Ground-state positivity for the transverse-field Ising model on an open chain of six sites

Each site has a spin ½ with Pauli matrices X, Y, Z, and a string is a product of these. Without a trial state, bound ⟨O⟩ from below in every ground state, for
  (a) H = −Z₁Z₂ + 3Z₂Z₃ − Z₃Z₄ + 3Z₄Z₅ − Z₅Z₆ − 3X₁ − X₂ − 2X₃ − X₄ − 3X₅ − X₆
    O = X₃
  (b) H = −Z₁Z₂ − Z₂Z₃ − Z₃Z₄ − Z₄Z₅ − Z₅Z₆ − 3X₁ − 3X₂ − 3X₃ − 3X₄ − 3X₅ − 3X₆
    O = X₆
  (c) H = 3Z₁Z₂ + Z₂Z₃ + Z₃Z₄ + Z₄Z₅ + 3Z₅Z₆ − 4X₁ − 4X₂ − 4X₃ − 4X₄ − 4X₅ − 4X₆
    O = −Z₁Z₂
  (d) H = 4Z₁Z₂ + 3Z₂Z₃ + 2Z₃Z₄ + 3Z₄Z₅ + 4Z₅Z₆ − 4X₁ − 4X₂ − 4X₃ − 4X₄ − 4X₅ − 4X₆
    O = X₆

Lower bounds are rounded down. Percentages come from the rounded numbers as printed.

(a) No operator A can lower a ground state's energy E₀, so ⟨A†[H, A]⟩ = ⟨A†(H − E₀)A⟩ ≥ 0. Write Re for the Hermitian part. Squares have nonnegative means in any state. Take
  A₁ = 2Z₃ − iY₃
    [H, A₁] = −6Z₂X₃ + 2X₃Z₄ + 8iY₃ − 4Z₃
    Re(A₁†[H, A₁]) = −16 − 6Z₂Z₃ + 2Z₃Z₄ + 20X₃
  A₂ = 4 + 3Z₂Z₃ − Z₃Z₄ − 3iZ₂Y₃ − iY₃Z₄
    A₂†A₂ = 36 + 24Z₂Z₃ − 8Z₃Z₄ − 16X₃
Let W = 4Re(A₁†[H, A₁]) + A₂†A₂, and compare it with O term by term:
operator | coefficient in W | in 64·O
X₃ | 4·20 − 16 = 64 | 64
Z₂Z₃ | 4·(−6) + 24 = 0 | 0
Z₃Z₄ | 4·2 − 8 = 0 | 0
1 | 4·(−16) + 36 = −28 | 0
So 64·O = W + 28. As ⟨W⟩ ≥ 0, ⟨O⟩ ≥ 7/16 = 0.4375.

Numerically (uncertified) the mean is 0.610, of which the bound proves 72%.

(b) A commutator with H has mean 0 in any eigenstate. Take
  A₁ = 7Z₆ − 6iY₆ + Z₅
    [H, A₁] = 12Z₅X₆ − 36Z₆ + 6iY₅ + 42iY₆
    Re(A₁†[H, A₁]) = −504 + 36Z₅Z₆ + 6X₅ + 522X₆ − 36Y₅Y₆
  i[H, Z₅Y₆]/2 = −X₆ − 3Y₅Y₆ + 3Z₅Z₆, whose mean is 0
Let W = Re(A₁†[H, A₁]) − 12(i[H, Z₅Y₆]/2):
operator | in W | in 534·O
X₆ | 522 − 12·(−1) = 534 | 534
Z₅Z₆ | 36 − 12·3 = 0 | 0
X₅ | 6 | 0
Y₅Y₆ | −36 − 12·(−3) = 0 | 0
1 | −504 | 0
So 534·O = W + 504 − 6X₅. As ⟨W⟩ ≥ 0 and no string's mean exceeds 1 in size, ⟨O⟩ ≥ (504 − 6)/534 = 83/89 ≥ 0.9325.

Numerically the mean is 0.986, of which the bound proves 95%.

(c) Take
  A₁ = 3X₁ − iY₁Z₂
    [H, A₁] = 18iY₁Z₂ − 6X₁ − 8Z₁Z₂ + 8Y₁Y₂
    Re(A₁†[H, A₁]) = −36 − 60Z₁Z₂ + 8X₁ + 8X₂
  A₂ = 2 − 2X₂ + iY₁Z₂
    A₂†A₂ = 9 − 8X₂ − 4Y₁Y₂
  i[H, Y₁Z₂]/2 = 3X₁ + 4Z₁Z₂ − 4Y₁Y₂, whose mean is 0
Let W = Re(A₁†[H, A₁]) + A₂†A₂ − (i[H, Y₁Z₂]/2):
operator | in W | in 64·O
Z₁Z₂ | −60 − 4 = −64 | −64
X₁ | 8 − 3 = 5 | 0
X₂ | 8 − 8 = 0 | 0
Y₁Y₂ | −4 + 4 = 0 | 0
1 | −36 + 9 = −27 | 0
So 64·O = W + 27 − 5X₁. Thus ⟨O⟩ ≥ (27 − 5)/64 = 11/32 ≥ 0.3437.

Numerically the mean is 0.354, of which the bound proves 97%.

(d) Take
  A₁ = 3Z₆ − 2iY₆
    [H, A₁] = −16Z₅X₆ + 24iY₆ − 16Z₆
    Re(A₁†[H, A₁]) = −96 − 32Z₅Z₆ + 104X₆
  A₂ = 4X₆ + 4Z₅Z₆ − 5iZ₅Y₆
    A₂†A₂ = 57 + 40Z₅Z₆ − 40X₆
Let W = 5Re(A₁†[H, A₁]) + 4A₂†A₂:
operator | in W | in 360·O
X₆ | 5·104 + 4·(−40) = 360 | 360
Z₅Z₆ | 5·(−32) + 4·40 = 0 | 0
1 | 5·(−96) + 4·57 = −252 | 0
So 360·O = W + 252. Thus ⟨O⟩ ≥ 7/10 = 0.7.

Numerically the mean is 0.878, of which the bound proves 80%.